A one-dimensional cluster A₂B₂C with contact forces

The real line holds two bosons A of mass 2, two bosons B of mass 1 and a fixed centre C. H = Σpᵢ²/2mᵢ + Σgᵢⱼδ(xᵢ − xⱼ) over ten pairs (ħ = 1), where g(AA) = −3, g(AB) = −3, g(AC) = −4, g(BB) = 2 and g(BC) = −4. Is A₂B₂C stable, and where is the bottom E of its spectrum?

Decimal bounds, including those on the margin of stability, are rounded outwards (lower ones down, upper ones up). Percentages come from the printed bounds.

A pair of reduced mass μ has the cusp exp(−κ|x|), with κ = −μg: κ(AA) = 3 × 1 = 3, κ(AB) = 3 × 2/3 = 2, κ(AC) = 4 × 2 = 8, κ(BB) = −2 × 1/2 = −1 and κ(BC) = 4 × 1 = 4. So A₂ is bound at −½ × 3 × 3 = −9/2, AB is bound at −½ × 2 × 3 = −3, AC is bound at −½ × 8 × 4 = −16 and BC is bound at −½ × 4 × 4 = −8.

Share each particle's kinetic energy equally among its attractive pairs (four for A, three for B), which then have reduced masses μ(AA) = 4, μ(AB) = 24/11, μ(AC) = 8 and μ(BC) = 3. Dropping the BB repulsion leaves E ≥ −Σμg²/2 = −2566/11 ≥ −233.2728.

Barta: E is at least the least Hψ/ψ of any positive ψ. The product ψ of the ten cusps cancels every δ, and decays in each gap at the rate a = Σκ of the pairs spanning it. With vᵢ = −∂ᵢ ln ψ/mᵢ, the 16 orderings up to reflection have
ordering | a | v | Hψ/ψ = −Σ½mv² | probability, rounded to sum to 1
AABBC | 15, 24, 23, 24 | −15/2, −9/2, 1, −1, 0 | −155/2 | 0.0165
AABCB | 15, 24, 23, 7 | −15/2, −9/2, 1, 0, 7 | −203/2 | 0.0566
AACBB | 15, 24, 16, 7 | −15/2, −9/2, 0, 9, 7 | −283/2 | 0.0813
ABABC | 15, 18, 23, 24 | −15/2, −3, −5/2, −1, 0 | −135/2 | 0.0220
ABACB | 15, 18, 23, 7 | −15/2, −3, −5/2, 0, 7 | −183/2 | 0.0754
ABBAC | 15, 18, 23, 24 | −15/2, −3, −5, −1/2, 0 | −147/2 | 0.0220
ABBCA | 15, 18, 23, 15 | −15/2, −3, −5, 0, 15/2 | −259/2 | 0.0352
ABCAB | 15, 18, 18, 7 | −15/2, −3, 0, 11/2, 7 | −231/2 | 0.0963
ABCBA | 15, 18, 18, 15 | −15/2, −3, 0, 3, 15/2 | −243/2 | 0.0225
ACABB | 15, 23, 16, 7 | −15/2, 0, 7/2, 9, 7 | −267/2 | 0.0848
ACBAB | 15, 23, 18, 7 | −15/2, 0, 5, 11/2, 7 | −247/2 | 0.0754
BAABC | 7, 18, 23, 24 | −7, −11/2, −5/2, −1, 0 | −123/2 | 0.0471
BAACB | 7, 18, 23, 7 | −7, −11/2, −5/2, 0, 7 | −171/2 | 0.1616
BABAC | 7, 18, 23, 24 | −7, −11/2, −5, −1/2, 0 | −135/2 | 0.0471
BACAB | 7, 18, 18, 7 | −7, −11/2, 0, 11/2, 7 | −219/2 | 0.1032
BBAAC | 7, 16, 23, 24 | −7, −9, −7/2, −1/2, 0 | −155/2 | 0.0530
The least value, in AACBB, proves E ≥ −283/2 = −141.5000. The probabilities go as 1/Πa, halved for ABCBA and BACAB with no separate mirror image, and averaging with their unrounded values gives E ≤ −102.8761.

The v need not be a gradient. Squaring ∂ᵢ + mᵢvᵢ proves E ≥ −max Σ½mv² whenever the separation speeds of two neighbours, before and after their exchange, add up to at least −2g: 6 for AA, 6 for AB, 8 for AC, −4 for BB and 8 for BC. The centre C keeps v = 0. The optimum rounds to this, with v reversed and negated in mirror images.
ordering | v | Σ½mv²
AABBC | −8.54, −5.54, −0.17, −2.17, 0 | 105.9921
AABCB | −7.99, −4.99, −0.57, 0, 5.83 | 105.8971
AACBB | −6.93, −3.93, 0, 7.43, 5.43 | 105.8147
ABABC | −8.85, −4.58, −3.95, −1.77, 0 | 105.97965
ABACB | −8.15, −4.62, −3.04, 0, 6.23 | 105.74275
ABBAC | −8.6, −4.07, −6.07, −2.25, 0 | 105.7274
ABBCA | −7.49, −2.96, −4.96, 0, 5.75 | 105.8442
ABCAB | −7.03, −3.74, 0, 4.96, 7.04 | 105.7971
ABCBA | −6.96, −3.04, 0, 3.04, 6.96 | 106.1248
ACABB | −5.81, 0, 4.07, 8.38, 6.38 | 105.7854
ACBAB | −5.83, 0, 4.26, 5.95, 7.42 | 105.9934
BAABC | −8.79, −7.06, −4.06, −1.32, 0 | 105.83045
BAACB | −8.57, −6.1, −3.1, 0, 6.68 | 105.85365
BABAC | −8.54, −7.07, −5.43, −2.17, 0 | 105.90205
BACAB | −7.61, −4.9, 0, 4.9, 7.61 | 105.9321
BBAAC | −7.55, −9.55, −5.19, −2.19, 0 | 105.8347
In BAACB, for instance, BA has 2.47 + 3.53 = 6 with ABACB, AA has 2 × 3 = 6, AC has 3.1 + 4.9 = 8 with BACAB and CB has 6.68 + 1.32 = 8 with BAABC. Hence E ≥ −106.1248.

For an upper bound, let the rate in a gap depend freely on the two groups that it separates: a = 14.2 for A–AB₂C, 7.1 for B–A₂BC, 27 for C–A₂B₂, 23.7 for A₂–B₂C, 18.2 for AB–ABC, 23.2 for AC–AB₂, 15.1 for B₂–A₂C and 24.8 for BC–A₂B.
ordering | probability, rounded to sum to 1 | v | Σ½mv² | contacts Σga
AABBC | 0.0150 | −7.1, −4.75, −1.1, −2.2, 0 | 76.00 | −42.6 − 71.1 + 49.6 − 108 = −172.1
AABCB | 0.0569 | −7.1, −4.75, −1.1, 0, 7.1 | 98.78 | −42.6 − 71.1 − 99.2 − 28.4 = −241.3
AACBB | 0.0934 | −7.1, −4.75, 0, 8, 7.1 | 130.2 | −42.6 − 94.8 − 60.4 + 14.2 = −183.6
ABABC | 0.0195 | −7.1, −4, −3.3, −2.2, 0 | 71.72 | −42.6 − 54.6 − 74.4 − 108 = −279.6
ABACB | 0.0741 | −7.1, −4, −3.3, 0, 7.1 | 94.51 | −42.6 − 54.6 − 99.2 − 28.4 = −224.8
ABBAC | 0.0208 | −7.1, −4, −5, −1.9, 0 | 74.52 | −42.6 + 36.4 − 69.6 − 108 = −183.8
ABBCA | 0.0396 | −7.1, −4, −5, 0, 7.1 | 121.3 | −42.6 + 36.4 − 92.8 − 56.8 = −155.8
ABCAB | 0.1009 | −7.1, −4, 0, 5.55, 7.1 | 114.4 | −42.6 − 72.8 − 72.8 − 21.3 = −209.5
ABCBA | 0.0252 | −7.1, −4, 0, 4, 7.1 | 116.8 | −42.6 − 72.8 − 72.8 − 42.6 = −230.8
ACABB | 0.0954 | −7.1, 0, 4.05, 8, 7.1 | 124.0 | −56.8 − 92.8 − 45.3 + 14.2 = −180.7
ACBAB | 0.0792 | −7.1, 0, 5, 5.55, 7.1 | 118.9 | −56.8 − 92.8 − 54.6 − 21.3 = −225.5
BAABC | 0.0390 | −7.1, −5.55, −3.3, −2.2, 0 | 69.32 | −21.3 − 54.6 − 74.4 − 108 = −258.3
BAACB | 0.1482 | −7.1, −5.55, −3.3, 0, 7.1 | 92.10 | −21.3 − 54.6 − 99.2 − 28.4 = −203.5
BABAC | 0.0417 | −7.1, −5.55, −5, −1.9, 0 | 72.12 | −21.3 − 54.6 − 69.6 − 108 = −253.5
BACAB | 0.1009 | −7.1, −5.55, 0, 5.55, 7.1 | 112.0 | −21.3 − 72.8 − 72.8 − 21.3 = −188.2
BBAAC | 0.0502 | −7.1, −8, −4.05, −1.9, 0 | 77.22 | 14.2 − 45.3 − 69.6 − 108 = −208.7
The unrounded entries give E ≤ −103.9178, and sums of 3, 8 and 24 such functions, with identical particles told apart and then symmetrized, give −104.2341, −104.5907 and −104.7923 (4.1 s).

Against E ≤ −104.7923, relative gaps are 123% for shared kinetic energy, 35% for Barta and 1.0% for the unrounded v, whose bound is −105.8586 (60 ms). Dropping the BB repulsion lowers that to −112.575. Uncertified, the optimum's multipliers (and the trial state) give probability 0.134 (0.142) to BAACB, 0.112 (0.106) to ABCAB and 0.117 (0.104) to AACBB, the trial state's three likeliest orderings, while ⟨δ⟩ is 7.25 (7.09) for AA, 5.02 (4.91) for AB, 10.83 (10.74) for AC, 3.04 (3.09) for BB and 6.14 (6.11) for BC.

The same bound on the fragments gives thresholds of at least −79.6024 for B + A₂BC, at least −47.9797 for A + AB₂C, at least −47.4031 for B₂ + A₂C, at least −37.3434 for AB + ABC, at least −21.9456 for BC + A₂B, at least −20.9428 for C + A₂B₂, at least −20.8890 for AC + AB₂ and at least −17.2552 for A₂ + B₂C. So A₂B₂C is stable, by at least 25.1899, or about 24% of |E|.